Anticommuting sets for the Ising model in a tilted field on an open chain of four sites

Each site has a spin ½ with Pauli matrices X, Y, Z, and a string is a product of these. Enclose the lowest eigenvalue E₀ of
  (a) H = Z₁Z₂ + 3Z₂Z₃ + Z₃Z₄ − 5X₁ − 2X₂ − 2X₃ − 5X₄ − Z₁ − 2Z₂ − 2Z₃ − Z₄
  (b) H = −Z₁Z₂ − 2Z₂Z₃ − Z₃Z₄ − 2X₁ − 2X₂ − 2X₃ − 2X₄ − Z₁ − Z₂ − Z₃ − Z₄

Bounds are rounded outwards (lower ones down, upper ones up). Percentages come from the rounded numbers as printed.

(a) Giving each term its own lowest eigenvalue, E₀ ≥ −25. These terms anticommute:
  Z₁Z₂ with X₁, X₂
  Z₂Z₃ with X₂, X₃
  Z₃Z₄ with X₃, X₄
  X₁ with Z₁
  X₂ with Z₂
  X₃ with Z₃
  X₄ with Z₄
A sum Σ aP of mutually anticommuting strings squares to Σ a², so it is at least −√(Σ a²). Splitting the terms into such groups,
  −5X₁ − Z₁ ≥ −√(25 + 1) = −√26
  −2X₂ − 2Z₂ ≥ −√(4 + 4) = −2√2
  −2X₃ + 3Z₂Z₃ ≥ −√(4 + 9) = −√13
  −5X₄ − Z₄ ≥ −√(25 + 1) = −√26
  Z₁Z₂ − 2Z₃ + Z₃Z₄ ≥ −4 (term by term)
and E₀ ≥ −4 − 2√2 − √13 − 2√26 ≥ −20.6321.

Putting a = ⟨P⟩ gives Σ⟨P⟩² ≤ 1 on any such set. These inequalities can be added with weights, even where the sets overlap. The weighted sets
  5 × {X₁, Z₁}
  4 × {X₂, Z₂}
  5 × {Z₁Z₂, X₁}
  4 × {X₃, Z₃}
  3 × {Z₂Z₃, X₂}
  3 × {Z₂Z₃, X₃}
  5 × {X₄, Z₄}
  5 × {Z₃Z₄, X₄}
add up to 5⟨Z₁Z₂⟩² + 6⟨Z₂Z₃⟩² + 5⟨Z₃Z₄⟩² + 10⟨X₁⟩² + 7⟨X₂⟩² + 7⟨X₃⟩² + 10⟨X₄⟩² + 5⟨Z₁⟩² + 4⟨Z₂⟩² + 4⟨Z₃⟩² + 5⟨Z₄⟩² ≤ 34. By Cauchy–Schwarz, with each squared coupling divided by its coefficient in that sum,
  ⟨H⟩² ≤ 34·(1/5 + 9/6 + 1/5 + 25/10 + 4/7 + 4/7 + 25/10 + 1/5 + 4/4 + 4/4 + 1/5) = 12427/35,
so E₀ ≥ −18.8430.

For an upper bound, take these blocks side by side (unnormalized, with Z = 1 on ↑):
  6|↑⟩ + 5|↓⟩ on site 1, with ⟨X₁⟩ = 60/61, ⟨Z₁⟩ = 11/61
  3|↑↑↑⟩ + 3|↑↑↓⟩ + 4|↑↓↑⟩ + 3|↑↓↓⟩ + 3|↓↑↑⟩ + 3|↓↑↓⟩ + |↓↓↑⟩ + |↓↓↓⟩ on sites 2, 3 and 4, with ⟨X₂⟩ = 50/63, ⟨Z₂⟩ = 23/63, ⟨X₃⟩ = 6/7, ⟨Z₃⟩ = 1/7, ⟨X₄⟩ = 62/63, ⟨Z₄⟩ = 1/9, ⟨Z₂Z₃⟩ = −23/63, ⟨Z₃Z₄⟩ = −1/9
A term's mean is the product of its parts' means in the blocks. This gives ⟨H⟩ = (11/61)·(23/63) + 3·(−23/63) − 1/9 − 5·(60/61) − 2·(50/63) − 2·(6/7) − 5·(62/63) − 11/61 − 2·(23/63) − 2·(1/7) − 1/9 ≤ −15.5880.

Hence −18.8430 ≤ E₀ ≤ −15.5880, a gap of 21% of the trial energy's depth below the spectrum's mean (at 0). Numerically (uncertified) E₀ ≈ −15.6983, so the lower bound has 97% of the slack. In the numerical ground state the sets have Σ⟨P⟩² ≈ 0.98, 0.72, 0.97, 0.72, 0.86, 0.86, 0.98, 0.97. Equality in the bound would need, among other things, ⟨Z₂Z₃⟩ ≈ −0.90, ⟨Z₂⟩ ≈ 0.90 and ⟨Z₃⟩ ≈ 0.90, where that state has −0.42, 0.21 and 0.21.

(b) Term by term, E₀ ≥ −16. Grouping the terms,
  −2X₁ − Z₁ ≥ −√(4 + 1) = −√5
  −2X₂ − Z₂ ≥ −√(4 + 1) = −√5
  −2X₃ − 2Z₂Z₃ ≥ −√(4 + 4) = −2√2
  −2X₄ − Z₄ ≥ −√(4 + 1) = −√5
  −Z₁Z₂ − Z₃ − Z₃Z₄ ≥ −3 (term by term)
and E₀ ≥ −3 − 2√2 − 3√5 ≥ −12.5367.

The weighted sets
  1 × {X₁, Z₁}
  1 × {X₂, Z₂}
  1 × {Z₁Z₂, X₁}
  1 × {X₃, Z₃}
  1 × {Z₂Z₃, X₂}
  1 × {Z₂Z₃, X₃}
  1 × {X₄, Z₄}
  1 × {Z₃Z₄, X₄}
add up to ⟨Z₁Z₂⟩² + 2⟨Z₂Z₃⟩² + ⟨Z₃Z₄⟩² + 2⟨X₁⟩² + 2⟨X₂⟩² + 2⟨X₃⟩² + 2⟨X₄⟩² + ⟨Z₁⟩² + ⟨Z₂⟩² + ⟨Z₃⟩² + ⟨Z₄⟩² ≤ 8. By Cauchy–Schwarz,
  ⟨H⟩² ≤ 8·(1 + 4/2 + 1 + 4/2 + 4/2 + 4/2 + 4/2 + 1 + 1 + 1 + 1) = 128,
so E₀ ≥ −8√2 ≥ −11.3138.

For an upper bound, take these blocks side by side:
  2|↑⟩ + |↓⟩ on site 1, with ⟨X₁⟩ = 4/5, ⟨Z₁⟩ = 3/5
  7|↑↑⟩ + 2|↑↓⟩ + 2|↓↑⟩ + |↓↓⟩ on sites 2 and 3, with ⟨X₂⟩ = ⟨X₃⟩ = 16/29, ⟨Z₂⟩ = ⟨Z₃⟩ = 24/29, ⟨Z₂Z₃⟩ = 21/29
  2|↑⟩ + |↓⟩ on site 4, with ⟨X₄⟩ = 4/5, ⟨Z₄⟩ = 3/5
This gives ⟨H⟩ = −(3/5)·(24/29) − 2·(21/29) − (24/29)·(3/5) − 2·(4/5) − 2·(16/29) − 2·(16/29) − 2·(4/5) − 3/5 − 24/29 − 24/29 − 3/5 = −1552/145 ≤ −10.7034.

Hence −11.3138 ≤ E₀ ≤ −10.7034, a gap of 5.7% of the trial energy's depth below the spectrum's mean (at 0). Numerically E₀ ≈ −10.7646, so the lower bound has 90% of the slack. In the ground state the sets have Σ⟨P⟩² ≈ 0.99, 0.98, 0.90, 0.98, 0.83, 0.83, 0.99, 0.90. Equality in the bound would need, among other things, ⟨X₂⟩ ≈ 0.71, ⟨X₃⟩ ≈ 0.71 and ⟨Z₁Z₂⟩ ≈ 0.71, where that state has 0.54, 0.54 and 0.59.